Weighted clusters for the spin-1 Heisenberg model on the stacked honeycomb lattice, J = (0.5, 1)

Spins 1 sit on the infinite stacked honeycomb lattice (identical layers directly above each other). Its 3D cell has two sites (A1, A2), and A2(−1,0,0) is A2 shifted by (−1,0,0) cells. Each cell's five bonds form two symmetry classes:
class 1, J₁ = 0.5: A1–A2, A1–A2(−1,0,0), A1–A2(0,−1,0) (in a layer, making sheets)
class 2, J₂ = 1: A1–A1(0,0,1), A2–A2(0,0,1) (between layers, making chains)
H = Σ J Sᵢ·Sⱼ counts each bond once, with ħ = 1. Bound the ground-state energy per site, e.

Bounds are rounded outwards (lower ones down, upper ones up), and a tiny safety margin can shift even round values. Gaps and percentages come from the printed numbers.

Let c₁, c₂ be the means of ⟨S·S⟩ over each class. Then e = 0.75 c₁ + c₂. Adding angular momenta shows c₁ + 2c₂ ≥ −4 on a three-arm star (A1, A2, A1(0,0,1), A1(0,0,−1)) and 2c₁ + 2c₂ ≥ −5 on a four-arm star (A1, A2, A1(0,0,1), A1(0,0,−1), A2(−1,0,0)). Multiplying by 0.25 and 0.25 and summing gives e ≥ −2.2500.

Any state bounds e from above. These repeat a unit along the given cell vectors, perhaps with commuting or disjoint gates on top, so that interval arithmetic can evaluate them on the infinite lattice.
optimized unit | repeated by | e ≤
four unentangled spins | (1,0,0) (0,1,0) (0,0,2) | −1.75 + 10⁻⁶
four spins with 10 commuting gates exp(−iθSᶻSᶻ), one a bond, in local axes | (1,0,0) (0,1,0) (0,0,2) | −1.9599
two 10-site clusters | (2,−1,−2) (1,0,2) (1,−2,0) | −1.9023
one 8-site cluster joined by two 3-site and one 2-site gate | (1,0,0) (0,1,2) (0,1,−2) | −1.9497

For Anderson's cluster bound, spread one cell's total couplings, 1.5 for c₁ and 2 for c₂, over the matching terms in a cluster, to make an operator W. Averaged over its symmetry copies, ⟨W⟩ = 2e in the ground state, so e ≥ λ/2 for its lowest eigenvalue λ. The weights can be tuned, and other terms added with weights that cancel over equivalent places, since neither changes that average. These are six of 27 clusters tried with tuned weights, each the best trade-off of bound and simplicity in its size range, except V, picked as a weaker contrast:
I, A1 with three of its five neighbours: A1, A2, A1(0,0,1), A1(0,0,−1)
II, A1 with four of its five neighbours: A1, A2(−1,0,0), A2(0,−1,0), A1(0,0,1), A1(0,0,−1)
III, A1 with its five neighbours: A1, A1(0,0,1), A1(0,0,−1), A2, A2(−1,0,0), A2(0,−1,0)
IV, A1 with its five neighbours and two further sites: A1, A1(0,0,1), A1(0,0,−1), A1(0,0,2), A1(0,0,−2), A2, A2(−1,0,0), A2(0,−1,0)
V, a class-2 bond with six of its eight neighbours: A1, A1(0,0,1), A2, A2(−1,0,0), A2(0,−1,0), A2(0,0,1), A2(−1,0,1), A2(0,−1,1)
VI, A1 with its five neighbours and four further sites: A1, A1(0,0,1), A1(0,0,−1), A1(0,0,2), A1(0,0,−2), A1(0,0,3), A1(0,0,−3), A2, A2(−1,0,0), A2(0,−1,0)

The table has certified lower bounds on e, with the number of free weights in brackets. The gap is from a row's best bound to the best trial state's energy, relative to that energy's magnitude, 1.9599.
cluster | sites | bonds by class | equal weights | tuned weights | added pair terms | added four-site terms | gap | seconds
I | 4 | 1+2 | −2.3552 | none free | none free | none free | 20% | <0.1
II | 5 | 2+2 | −2.1962 | none free | none free | none free | 12% | <0.1
III | 6 | 3+2 | −2.1419 | none free | none free | none free | 9.3% | <0.1
IV | 8 | 3+4 | −2.2837 | −2.1323 (1) | −2.1316 (4) | none free | 8.8% | 0.4
V | 8 | 6+4 | −2.4550 | −2.3731 (1) | −2.3731 (2) | none free | 21% | 0.3
VI | 10 | 3+6 | −2.2595 | −2.1230 (2) | −2.1088 (12) | not run | 7.6% | 9
On VI, tuned weights close 46% of the gap from −2.2595 and added pair terms 4.7%. The 6 sites of III beat the 8 of V by 0.2312.

Number the sites of IV from 1 to 8. Each row's terms share its weight evenly.
for | terms | equal weight | mean in a ground state of that W | tuned weight
c₁ | 1–6, 1–7, 1–8 | 1.5 | −1.234 | 1.5
c₂ | 1–2, 1–3 | 1 | −0.963 | 1.8
c₂ | 2–4, 3–5 | 1 | −1.754 | 0.2
Equal weights let c₂ be −1.754 on 2–4 but −0.963 on the equivalent 1–2. Tuning gives these two terms the weights 0.10 and 0.90, and both means become −1.309 in a mixture of the tuned W's lowest states. For total Sᶻ = 0, 1, 2, 3, 4, W's lowest levels are −4.2645, −4.2645, −4.2645, −4.1973, −4.1050, and no other sector goes below the least of them. With these rounded weights, interval Cholesky factorization proves W ≥ −4.2645, so e ≥ −2.1323.

That optimum still tells apart operators that the lattice makes equivalent. Added terms equalize the set below, the best of up to four tried, using one of the three further free weights.
added terms | mean beforehand | weight
S·S on 1–4, 1–5 | 0.986 | 0.29
S·S on 2–3 | 0.981 | −0.29
The three earlier weights are now 1.5, 1.73, 0.27. With this rounding, W ≥ −4.2632, so e ≥ −2.1316, a gain of 0.0007.

The best lower bound is the table's entry for VI with added pair terms, whose certificate isn't printed. So −2.1088 ≤ e ≤ −1.9599, which is 0.2099 to 0.3588 below the unentangled state's −1.75. Quantum Monte Carlo on 864 sites at temperature 1/20 gives an uncertified −1.9961 ± 0.0004, 76% of the way from the lower bound to the upper.
uncertified mean | optimum of cluster VI | best trial state | difference × coefficient in e
c₁ | −1.1032 | −1.0191 | 0.0631
c₂ | −1.2813 | −1.1956 | 0.0857
The last column adds up to 0.1488, which differs from cluster VI's gap of 0.1489 owing to rounding.

Retuning cluster IV, without added terms, at other values of J₁ gives these bounds, beside its uncertified means:
J₁ | e ≥ | c₁ | c₂
−0.1 | −1.5236 | 0.70 | −1.42
0.1 | −1.5401 | −0.79 | −1.42
0.3 | −1.8153 | −1.01 | −1.36
0.7 | −2.4702 | −1.15 | −1.26
0.9 | −2.8211 | −1.19 | −1.22
1.3 | −3.5490 | −1.24 | −1.14
Used as a trial state at another J₁, the original ground state has energy e + (1.5 c₁)(J₁ − 0.5), which can't be below that row's bound. Since e ≤ −1.9599, J₁ = 1.3 gives c₁ ≥ (−3.5490 + 1.9599)/1.2 ≥ −1.325 and J₁ = 0.1 gives c₁ ≤ (−1.5401 + 1.9599)/(−0.6) ≤ −0.699.